Quantum bond vibrations in an acyclic C₁₁H₁₃ skeleton

In a Su–Schrieffer–Heeger model without Coulomb terms, 11 π electrons in all, each of spin ½, move on 11 carbon atoms, bonded along 1–2–3–4–5–6–7–8–9, 2–11, 3–10. The one-electron matrix h has −t on each of the 10 bonds, and each t is the coordinate of its own untruncated oscillator, with the potential (t − 1)²/κ and the quantum ω. In units of an unstrained bond's hopping, κ = 0.4 and ω = 0.1. Enclose the ground energy E, counted from the free oscillators' zero-point energy.

Bounds are rounded outwards (lower ones down, upper ones up), and both terms of a bond's energy are rounded so as to lower it. The tables' gaps come from the printed numbers.

At t = 1, det(x + h) = x(x¹⁰ − 10x⁸ + 34x⁶ − 46x⁴ + 22x² − 2). The occupied Hückel levels are −2.091, −1.756, −1.291, −0.871, −0.342, 0, the last singly, which before rounding give −12.704. A Lewis structure that doubles 2–11, 3–10, 4–5, 6–7, 8–9, at t = 1.4, gives E ≤ −5·2.4 = −12.

At any geometry the electrons' energy is at least −tr|X|, with X = h − μ, and tr|X| ≤ tr(A + XA⁻¹X)/2 for every matrix A > 0. That is quadratic in the t's, so H lies above a set of softened harmonic oscillators. For μ = 0 and a diagonal A, each atom adds −A/2. A bond gains −ct², with c the mean of 1/A on its two atoms, and its ground energy is −c/(1 − κc) + (ω/2)(√(1 − κc) − 1).
A = 1.8, as in McClelland's bound, gives E ≥ −11·0.9 − 10(0.7143 + 0.006) = −17.103. Better, take A = 1.3 on the four atoms with one bond, 1.8 on the five atoms with two bonds and 2.2 on the two atoms with three bonds:
one bond of type 1–2: c = 155/234, 1 − κc = 86/117, energy −0.9012 − 0.0072
three bonds of type 1–3: c = 175/286, 1 − κc = 108/143, energy −0.8102 − 0.0066
four bonds of type 2–2: c = 5/9, 1 − κc = 7/9, energy −0.7143 − 0.006
one bond of type 2–3: c = 50/99, 1 − κc = 79/99, energy −0.633 − 0.0054
one bond of type 3–3: c = 5/11, 1 − κc = 9/11, energy −0.5556 − 0.0048
So E ≥ −(4·1.3 + 5·1.8 + 2·2.2)/2 − 1·0.9084 − 3·0.8168 − 4·0.7203 − 1·0.6384 − 1·0.5604 = −16.7388.

From above, relaxing the bonds to t = 1 + κp, with p the bond order, moves the levels to −2.56, −2.20, −1.66, −1.16, −0.53, 0, at an elastic cost of 1.768. From the unrounded levels, that determinant gives E ≤ −14.447, and mixing in states with one phonon and one electron–hole pair gives E ≤ −14.467 (10 ms). The tables give upper minus lower bound relative to the upper bound's gain over Hückel, here 1.763. The choice A = |X|, with μ at the Fermi level, makes the inequality exact at one geometry, but here μ lies on the half-filled level, so |X| is singular. The first two rows are worked above, and the last bound is a separate certificate with a full matrix A.
A | E ≥ | gap
a number | −17.103 | 150%
by number of bonds | −16.7388 | 129%
optimized (10 ms) | −14.685 | 12%

The optimized A leaves frequencies of 0.19, 0.73, 0.74, 0.76, 0.80, 0.85, 0.86, 0.88, 0.89, 0.91 times ω. Against the determinant it loses 0.238, 49% of that in the potential's minimum and 51% in zero-point energy, while the phonon admixture gains 0.020. Uncertified:
bonds | relaxed t | mean t in the lower bound
1–2, 2–11 | 1.27 | 1.27
2–3 | 1.12 | 1.12
3–4 | 1.17 | 1.17
3–10 | 1.34 | 1.34
4–5 | 1.33 | 1.32
5–6 | 1.19 | 1.19
6–7 | 1.32 | 1.32
7–8 | 1.17 | 1.18
8–9 | 1.36 | 1.35

one change | range of relaxed t | E ≥, optimized A | E ≤ | gap
ω = 0.03 | as above | −14.598 | −14.453 | 8.3%
ω = 0.3 | as above | −14.909 | −14.502 | 23%
ω = 0.5 | as above | −15.114 | −14.532 | 32%
ω = 1 | as above | −15.580 | −14.592 | 52%
κ = 0.1 | 1.03 to 1.09 | −13.219 | −13.141 | 18%
κ = 0.2 | 1.07 to 1.18 | −13.708 | −13.580 | 15%
κ = 0.3 | 1.10 to 1.27 | −14.196 | −14.023 | 13%
κ = 1.2 | 1.31 to 2.13 | −18.671 | −18.109 | 10%
κ = 1.5 | 1.36 to 2.43 | −20.201 | −19.509 | 10%